Quantum Max Cut on a triangle-free graph with 13 vertices and 18 edges

On 13 qubits, hᵢⱼ = (1 − SWAPᵢⱼ)/2 projects on a singlet. Bound the top eigenvalue λ of Σ hᵢⱼ over the 18 edges 1–2, 1–7, 2–3, 2–11, 3–4, 3–6, 4–5, 4–11, 5–6, 5–13, 6–7, 7–8, 7–13, 8–9, 9–10, 10–11, 11–12, 12–13.

Bounds are rounded outwards (lower ones down, upper ones up). Percentages come from the printed bounds, and the share of λ that the matching achieves is rounded down.

Any state's score bounds λ from below. A maximum cut, {1,2,4,6,8,10,12,13} | {3,5,7,9,11}, misses 1–2, 12–13, and scores 16/2 as a product state. Singlets on the matching 2–11, 3–6, 4–5, 7–8, 9–10, 12–13 leave 1/4 on the other edges, and score 6 + 12/4 = 9.

From above, a star of d edges has Σh ≤ (d+1)/2, so the positive parts of 2⟨h⟩ − 1 form a fractional matching. Its dual, yᵢ + yⱼ ≥ 1 with y = 1/2 on every vertex, gives λ ≤ (18 + 6.5)/2 = 12.25.

Squares of Hermitian operators are nonnegative, and expand by h² = h and {hᵢⱼ, hᵢₖ} = (hᵢⱼ + hᵢₖ − hⱼₖ)/2. Images are under (1 12)(2 13)(3 5)(4 6)(7 11)(8 10).
  (4 − 3h₁,₂ − 2h₁,₇)² = 16 − 12h₁,₂ − 9h₁,₇ − 3h₂,₇, weight 2, 2 images
  (3 − 2h₁,₂ − (h₂,₃ + h₂,₁₁))² = 9 − 6h₁,₂ − 3.5(h₂,₃ + h₂,₁₁) − (h₁,₃ + h₁,₁₁) − 0.5h₃,₁₁, weight 12, 2 images
  (2 − (h₂,₃ + h₃,₄ + h₃,₆))² = 4 − 2(h₂,₃ + h₃,₄ + h₃,₆) − 0.5(h₂,₄ + h₂,₆ + h₄,₆), weight 30, 2 images
  (2 − (h₃,₄ + h₄,₅ + h₄,₁₁))² = 4 − 2(h₃,₄ + h₄,₅ + h₄,₁₁) − 0.5(h₃,₅ + h₃,₁₁ + h₅,₁₁), weight 21, 2 images
  (7 − 3h₁,₇ − 2(h₆,₇ + h₇,₁₃) − 4h₇,₈)² = 49 − 21h₁,₇ − 15(h₆,₇ + h₇,₁₃) − 26h₇,₈ − 3(h₁,₆ + h₁,₁₃) − 6h₁,₈ − 4(h₆,₈ + h₈,₁₃) − 2h₆,₁₃, weight 4, 2 images
  (3 − 2(h₈,₉ + h₉,₁₀))² = 9 − 6(h₈,₉ + h₉,₁₀) − 2h₈,₁₀, weight 17
The weighted sum is ≥ 0, with constant 2×2×16 + 2×12×9 + 2×30×4 + 2×21×4 + 2×4×49 + 17×9 = 1233. Dropping non-edges, each coefficient of −h should reach 102:
  1–2, 12–13: 2×12 + 12×6 = 96, short by 6 each
  1–7, 11–12: 2×9 + 4×21 = 102
  2–3, 5–13: 12×3.5 + 30×2 = 102
  2–11, 7–13: 12×3.5 + 4×15 = 102
  3–4, 5–6: 30×2 + 21×2 = 102
  3–6, 4–5: 30×2 + 21×2 = 102
  4–11, 6–7: 21×2 + 4×15 = 102
  7–8, 10–11: 4×26 = 104
  8–9, 9–10: 17×6 = 102
Since h ≤ 1, λ ≤ (1233 + 12)/102 < 12.2059.

Diagonalization certifies 10.9432 ≤ λ ≤ 10.9433. Measured from the lower end, the stars are 12% off and these squares 12%. At level k of a hierarchy, a semidefinite program finds the best sum of squares of degree-k polynomials in Paulis or swaps:
  Pauli level 1 (42 moments): λ ≤ 16.3105, 49% off
  swap level 1 (1137 moments, 0.4 s): λ ≤ 11.3703, 3.9% off
  Pauli level 2 (1137 moments, 0.9 s): λ ≤ 11.1405, 1.8% off

Uncertified ⟨h⟩ at swap level 1 (in brackets, the top eigenstate), for one edge of each symmetry class: 0.76 (0.63) on 1–2, 0.57 (0.62) on 1–7, 0.54 (0.52) on 2–3, 0.57 (0.66) on 2–11, 0.73 (0.76) on 3–4, 0.63 (0.58) on 3–6, 0.54 (0.51) on 4–11, 0.65 (0.49) on 7–8, 0.71 (0.72) on 8–9. The relaxation puts 24.187 on the 78 pairs within {1…13}, where a total spin ≥ 1/2 allows (13 − 1)(13 + 3)/8 = 24. That constraint alone gives 11.3590, closing 3% of the gap.

By the printed squares alone, the matching achieves 9/12.2059 ≥ 73.7% of λ. With an integral matching the star formula would read (18 + 6)/2 = 12, which the squares miss but diagonalization confirms.